Lowest level of a decomino with repulsive, free and hard walls

· · · · A ·
· B C D E F
· G · · H ·
I J · · · ·

In the union of these 10 unit squares, a particle has the energy ∫|∇ψ|² + ∮αψ², so that ∂ψ/∂n + αψ = 0 on the boundary. Here α = ∞ (hard, ψ = 0) along the left of BG and the top of A; α = 0 (free, or Neumann) along the left of I, the left of H and the top of F; and α = 5 on every other wall. Bound the lowest eigenvalue λ, in the continuum. Where is the coarse lower bound's slack?

Bounds are rounded outwards (lower ones down, upper ones up). Gaps come from the printed bounds.

Along a straight run of squares, the energy per unit probability is at least the lowest level of an interval with the same length and end coefficients.

direction | runs | length | α at the ends | level ≥
along x | A | 1 | 5, 5 | 5.218
along x | BCDEF | 5 | 5, ∞ | 0.365
along x | G | 1 | 5, ∞ | 7.041
along x | H | 1 | 0, 5 | 1.726
along x | IJ | 2 | 0, 5 | 0.510
along y | AEH | 3 | 5, ∞ | 0.965
along y | BGJ | 3 | 5, 5 | 0.856
along y | C, D, I | 1 | 5, 5 | 5.218
along y | F | 1 | 0, 5 | 1.726

No square's two runs are cheaper than B's, so slicing gives λ ≥ 1.221.

From above, try a piecewise bilinear ψ with these corner values:

 ·  ·  ·  ·  0  0  ·
 ·  0  0  1  9 15  7
 ·  0  0  0 15 11  0
 0  0  0  ·  7  0  ·
 0  0  0  ·  ·  ·  ·

Summed over A to J, ∫|∇ψ|² = (954 + 0 + 4 + 880 + 112 + 732 + 0 + 732 + 0 + 0)/6 = 569 and ∫ψ² = (1764 + 0 + 4 + 1834 + 5656 + 2814 + 0 + 2814 + 0 + 0)/36 = 827/2. The integral of ψ² is 321 where α = 5. So λ ≤ 4348/827 ≤ 5.258.

Hersch's method gives each shared edge its own number p, and adds p∫ψ² over that edge to the energy on one side and −p∫ψ² on the other, which changes nothing in total. Each square then separates into intervals with these Robin coefficients at their ends (α at walls), and λ is at least the lowest square's level. The table gives each interval's two coefficients and its ground state, with rounded constants and coordinates measured within the square, and adds up the exact levels, each rounded down.

square | x ends: ground state | y ends: ground state | level ≥
A | (5, 5): sin(2.28x + 0.43) | (−1.7, ∞): sinh(1.55(1−y)) | 5.218 − 2.418 = 2.800
B | (∞, −1.3): sinh(0.978x) | (2, 5): sin(1.98(1−y) + 0.38) | −0.956 + 3.931 = 2.975
C | (1.3, −1.5): cosh(1.51x + 1.3) | (5, 5): sin(2.28y + 0.43) | −2.284 + 5.218 = 2.934
D | (1.5, −1.5): exp(1.5x) | (5, 5): sin(2.28y + 0.43) | −2.250 + 5.218 = 2.968
E | (1.5, 0.3): cos(1.16x − 0.91) | (0.3, 1.7): cos(1.20y − 0.24) | 1.353 + 1.441 = 2.794
F | (−0.3, 5): sin(1.09(1−x) + 0.21) | (5, 0): cos(1.31(1−y)) | 1.182 + 1.726 = 2.908
G | (∞, 5): sin(2.65x) | (1, −2): cosh(2.02y + 0.54) | 7.041 − 4.096 = 2.945
H | (0, 5): cos(1.31x) | (5, −0.3): sin(1.09y + 0.21) | 1.726 + 1.182 = 2.908
I | (0, −1.4): cosh(1.54x) | (5, 5): sin(2.28y + 0.43) | −2.360 + 5.218 = 2.858
J | (1.4, 5): sin(1.86(1−x) + 0.36) | (5, −1): sinh(0.660y + 0.13) | 3.459 − 0.436 = 3.023

Hence λ ≥ 2.794, set by E. Subdividing tightens this. Each row below uses the optimal p on its grid for the lower bound, and Rayleigh–Ritz with piecewise biquadratic functions for the upper one. Graded parts grow as 1:3:5:… from both ends.

parts per side | numbers p | functions | lower | upper | gap/upper | time
1 | 9 | 55 | 2.861 | 3.313 | 14% | 9 ms
2 equal | 58 | 191 | 3.033 | 3.249 | 6.6% | 20 ms
4 graded | 276 | 703 | 3.152 | 3.213 | 1.9% | 40 ms
8 graded | 1192 | 2687 | 3.190 | 3.206 | 0.50% | 0.1 s
16 graded | 4944 | 10495 | 3.2008 | 3.2050 | 0.13% | 0.6 s

With undivided squares, the best p makes all 10 levels equal, and their Lagrange multipliers act as probabilities. On the best trial state the 10 inequalities have a total slack of 3.2050 − 2.861 ≈ 0.34. The shares, uncertified, are:

square | multiplier | trial probability | slack
E | 41.1% | 43.5% | 41.3%
H | 24.4% | 21.0% | 19.1%
F | 23.9% | 20.4% | 19.7%
D | 5.8% | 8.4% | 10.3%
A | 4.5% | 6.2% | 9.5%
the other five together | 0.3% | 0.5% | 0.1%